Electrons at fillings 2/11, 3/10 and 4/9 of the lowest Landau level, near a weaker dielectric

Spin-polarized electrons on the infinite plane are confined to the lowest Landau level, with ν particles per flux quantum. Lengths are in magnetic lengths ℓ, and energies in e²/ℓ. A half-space with 0.25 times the host's permittivity begins at distance 0.6, which gives each unit charge an image 0.6. The pair potential is v(r) = 1/r + 0.6/√(r² + 1.44), with transform v̂(k) = 2π(1 + 0.6 exp(−1.2k))/k. We bound ε, the least interaction energy per particle less the uniform mean field, in this projected model.

Bounds are rounded outwards: lower ones and their terms down, and upper ones (the trial states' energies) up. Gaps and percentages come from the printed numbers.

The guiding centres Rⱼ have a structure factor s = ⟨|Σⱼ exp(ik·Rⱼ)|²⟩/N ≥ 0, averaged over angles and without the mean density's peak. Write x = k² and [f] = ∫s f exp(−x/2) dx. A particle has on average aₘ = 2ν − 2(−1)ᵐ + [Lₘ] ≥ 0 partners of relative angular momentum m, with Laguerre's Lₘ(x). The statistics make aₘ = 0 for even m. With U = v̂/(4π), ε = ε₀ + [U]/2, where ε₀ = −½∫U exp(−x/2) dx = −0.80443, rounded down. Since s ≥ 0, any W ≤ U has [W] ≤ [U]. A certificate is a W whose moment the constraints bound from below. Interval arithmetic proves each inequality for all x > 0.

Those are the pair constraints. For three-fermion operators O, ⟨O†O + OO†⟩ ≥ 0 gives matrix conditions on the same unknowns. T2 is for a pair with odd m and a hole with angular momentum j about it, up to some m + j. Its diagonal is aₘ/4 + [ψ] ≥ 1, where ψ = 2(i!/(i + l)!) xˡ Lᵢ⁽ˡ⁾(x)² exp(−x/2), i = min(m, j) and l = |m − j|. T1 is for three particles, up to some total angular momentum, and starts with 3a₁ + a₃ ≥ 16 − 16/(3ν).

ν = 2/11.
W = 0.586L₀ + 0.146L₁ + 0.046L₂ + 0.015L₃ = 0.793 − 0.283x + 0.091x²/2 − 0.015x³/6 ≤ U

x | 0.5 | 1 | 1.7 | 4 | 7.5 | 10 | 15
U | 0.8887 | 0.5904 | 0.4316 | 0.2636 | 0.1867 | 0.1602 | 0.1298
W | 0.6626 | 0.5530 | 0.4311 | 0.2290 | 0.1752 | 0.0130 | −1.652

So [W] = 0.942 − 1.586ν + 0.146a₁ + 0.015a₃, and ε ≥ −0.80443 + 0.32681 = −0.47762.

ν = 3/10. Use T2 for m = 1 and j = 2, with ψ = x(2 − x)² exp(−x/2). The optimum with pair constraints alone violates it, with a₁/4 + [ψ] = 0.909.
W = 0.526L₀ + 0.1125L₁ + 0.022L₂ + 0.003L₃ + 0.018ψ = 0.6635 − 0.1655x + 0.031x²/2 − 0.003x³/6 + 0.018ψ ≤ U

x | 0.5 | 1 | 2.2 | 4 | 6.4 | 12.6
U | 0.8887 | 0.5904 | 0.3712 | 0.2636 | 0.2033 | 0.1421
W | 0.6003 | 0.5239 | 0.3696 | 0.2565 | 0.1990 | 0.0856

So [W] = 0.883 − 1.327ν + 0.108a₁ + 0.003a₃ + 0.018(a₁/4 + [ψ] − 1), and ε ≥ −0.80443 + 0.24245 = −0.56198.

ν = 4/9.
W = 0.5076L₀ + 0.0963L₁ + 0.0252L₂ + 0.0079L₃ = 0.637 − 0.1704x + 0.0489x²/2 − 0.0079x³/6 ≤ U

x | 0.5 | 1 | 2 | 3 | 4 | 6 | 10 | 15
U | 0.8887 | 0.5904 | 0.3924 | 0.3103 | 0.2636 | 0.2106 | 0.1602 | 0.1298
W | 0.5577 | 0.4897 | 0.3835 | 0.3103 | 0.2623 | 0.2104 | 0.0613 | −0.8615

So [W] ≥ 0.3225 + 0.0726a₁ + 0.0079(3a₁ + a₃ − 4), and ε ≥ −0.8045 + 0.1612 = −0.6433.

Upper bounds come from Hartree–Fock states. Uniform occupation gives νε₀, and each density wave adds its direct energy less its exchange.

State | ν = 2/11 | ν = 3/10 | ν = 4/9
uniform occupation | −0.1462 | −0.2413 | −0.357
stripes | −0.3858 (period 5.3) | −0.4747 (period 4.5) | −0.554 (period 4.2)
triangular Wigner crystal | −0.4411 | −0.5188 | −0.576
triangular crystal of 2-particle bubbles | −0.3248 | −0.4591 | −0.558

Optimized lower bounds follow, first from the pair constraints up to a given m, and last with one group of them left out.

Constraints | ν = 2/11 | ν = 3/10 | ν = 4/9 | Time
s ≥ 0 alone | −0.8045 | −0.8045 | −0.805 | –
m ≤ 1 | −0.5188 | −0.5811 | −0.650 | 0.04 s
m ≤ 3 | −0.4761 | −0.5627 | −0.648 | 0.05 s
m ≤ 5 | −0.4640 | −0.5621 | −0.646 | 0.05 s
m ≤ 7 | −0.4611 | −0.5614 | −0.646 | 0.06 s
m ≤ 11 | −0.4607 | −0.5611 | −0.645 | 0.09 s
m ≤ 15 | −0.4606 | −0.5609 | −0.645 | 0.1 s
m ≤ 19 | −0.4605 | −0.5609 | −0.645 | 0.1 s
pairs and T1 to 15 | −0.4605 | −0.5609 | −0.638 | 0.2 s
pairs and T2 to 4 | −0.4605 | −0.5598 | −0.645 | 0.1 s
pairs and T2 to 10 | −0.4603 | −0.5537 | −0.624 | 0.3 s
pairs and T1 to 15 and T2 to 16 | −0.4597 | −0.5505 | −0.622 | 1.2 s
m ≤ 19 without the statistics' zeros | −0.4606 | −0.5614 | −0.647 | –
m ≤ 19 without aₘ ≥ 0 | −0.5806 | −0.6129 | −0.653 | –

With gaps relative to the best trial state's gain over uniform occupation:
At ν = 2/11, −0.4597 ≤ ε ≤ −0.4411 (6.3%); T1 and T2 close 4.1% of the gap that pairs leave.
At ν = 3/10, −0.5505 ≤ ε ≤ −0.5188 (11%); T1 and T2 close 25% of the gap that pairs leave.
At ν = 4/9, −0.622 ≤ ε ≤ −0.576 (21%); T1 and T2 close 33% of the gap that pairs leave.

The first amplitudes at the relaxations' optima are uncertified, and 0 means under 0.0005.

m | 1 | 3 | 5 | 7
pseudopotential Vₘ | 0.665 | 0.433 | 0.344 | 0.294
ν = 2/11: aₘ with pair constraints | 0 | 0 | 0 | 0
with T1 and T2 | 0 | 0 | 0 | 0.58
in the best trial state | 0.01 | 0.09 | 0.46 | 1.09
ν = 3/10: aₘ with pair constraints | 0 | 0 | 3.73 | 2.56
with T1 and T2 | 0 | 0.86 | 2.37 | 1.20
in the best trial state | 0.17 | 1.05 | 1.92 | 1.68
ν = 4/9: aₘ with pair constraints | 0 | 3.39 | 3.17 | 0
with T1 and T2 | 0.35 | 3.08 | 1.89 | 1.00
in the best trial state | 0.83 | 2.31 | 2.05 | 1.29